Delsarte–Yudin bounds for 102 particles on the sphere S² with the harmonic contact repulsion max(0, 1 − r/0.8)²

N = 102 classical particles lie on the unit sphere in ℝ³, and r is the chord between two. The energy E sums max(0, 1 − r/0.8)² over all 5151 pairs, and E₀ is its minimum. Particles may coincide.

Bounds are rounded outwards (lower ones down, upper ones up). Gaps and the slack on the trial come from the printed bounds, and shares of the slack are rounded so that they add up.

Write max(0, 1 − r/0.8)² as f(t), with t = x·y = 1 − r²/2. The zonal polynomials of S² are P₁ = t, P₂ = (3t² − 1)/2, P₃ = (5t³ − 3t)/2, P₄ = (35t⁴ − 30t² + 3)/8, P₅ = (63t⁵ − 70t³ + 15t)/8, … By the addition theorem, each structure factor S_k = 1 + (1/51) Σ_pairs P_k(t) is a sum of squares. For h = Σ c_k P_k,
E = 5202 c₀ − 51 h(1) + Σ_pairs (f − h) + 51 Σ_(k≥1) c_k S_k,
so E₀ ≥ 5202 c₀ − 51 h(1) if h ≤ f and c₁, c₂, … ≥ 0. Numerically f = 0.0267 + 0.0749 P₁ + 0.109 P₂ + 0.125 P₃ + 0.122 P₄ + 0.104 P₅ + 0.0794 P₆ + 0.0547 P₇ + 0.0352 P₈ + … No coefficient with 1 ≤ k ≤ 20 is below −10⁻⁵.

Linear programs find h, and interval arithmetic proves h ≤ f. The dual optimum (uncertified) gives a particle w partners at each contact point t, and its first negative S_k shows the least degree worth trying next. Up to degree 4 nothing beats h = 0 noticeably.
degree | t (w) with w ≥ 0.01 | f(t) | lower bound | next S_k ≤ −0.002 (k ≤ 30) | seconds
5 | −0.777 (28), −0.011 (44.8), 0.756 (28.1) | 0, 0, 0.016 | 22.9 | S₆ = −31 | 0.08
7 | −0.863 (17.5), −0.348 (32.9), 0.324 (32.9), 0.84 (17.7) | 0, 0, 0, 0.086 | 77.9 | S₈ = −27 | 0.04
9 | −0.916 (10.8), −0.586 (21.9), −0.105 (25.9), 0.376 (21.8), 0.722 (13.4), 0.92 (7.1) | 0, 0, 0, 0, 0.005, 0.25 | 94.32 | S₁₀ = −8.4 | 0.1
12 | −1 (1.7), …, −0.126 (24.2), 0.341 (22.5), 0.718 (15.2), 0.928 (6.5) | 0, …, 0, 0, 0.004, 0.276 | 94.67 | S₁₃ = −24 | 0.1
30 | −1 (0.86), …, 0.729 (8.8), 0.807 (2.3), 0.882 (2), 0.934 (4.7) | 0, …, 0.006, 0.05, 0.154, 0.298 | 96.928 | – | 0.1

The best of 300 descents has, numerically, the point group C1, 102 inequivalent sites and the Delaunay coordinations 5 (×31), 6 (×52), 7 (×19), with t from −1 to 0.951. Its S_k start 0.00016, 0.00029, 0.00018, 0.00053, 3.5×10⁻⁵, 0.00011, 0.00040, 0.0034. Its verified energy gives 96.928 ≤ E₀ ≤ 97.271. Random positions average 137.36, so the correlation energy (the amount that the upper bound saves) is 40.09. Relative to the correlation energy, the gap is 186% at degree 5, 48% at 7, 7.4% at 9, 6.5% at 12 and 0.86% at 30.

A short certificate is exactly
h = 0.024269 + 0.06877 P₁ + 0.10027 P₂ + 0.114 P₃ + 0.1088 P₄ + 0.08951 P₅ + 0.06269 P₆ + 0.03674 P₇ + 0.01648 P₈ + 0.00494 P₉,
with h ≤ f proved on 26 subintervals. It has h(1) = 0.626469 against f(1) = 1, so E₀ ≥ 94.29. Its slack on the trial is 2.98. From unrounded values, the S_k supply 0.4% of that. The table shares out the rest, assigning the trial's pairs to the nearest local minimum of f − h.
t | P₁, P₂, P₃, P₄, P₅, P₆, P₇, P₈, P₉ | f | h | pairs | share of slack
−0.916 | −0.916, 0.759, −0.547, 0.309, −0.071, −0.138, 0.296, −0.387, 0.407 | 0 | −0.000001 | 621 | 5.3%
−0.587 | −0.587, 0.017, 0.375, −0.398, 0.12, 0.202, −0.323, 0.179, 0.089 | 0 | −0.000004 | 1089 | 5.3%
−0.104 | −0.104, −0.484, 0.153, 0.335, −0.185, −0.244, 0.206, 0.173, −0.217 | 0 | −0.000005 | 1214 | 7.3%
0.376 | 0.376, −0.288, −0.431, −0.068, 0.299, 0.263, −0.073, −0.281, −0.135 | 0 | −0.000011 | 1181 | 25.1%
0.722 | 0.722, 0.282, −0.142, −0.391, −0.394, −0.196, 0.075, 0.273, 0.306 | 0.004615 | 0.004608 | 677 | 35.1%
0.92 | 0.92, 0.77, 0.567, 0.335, 0.102, −0.108, −0.271, −0.374, −0.408 | 0.250000 | 0.249994 | 369 | 21.5%

The same h gives E₀ ≥ 0.0121345N² − 0.3132345N for every N.
N | lower | upper
100 | 90.02 | 92.78
101 | 92.14 | 95.02
102 | 94.29 | 97.271
103 | 96.47 | 99.55
104 | 98.67 | 101.84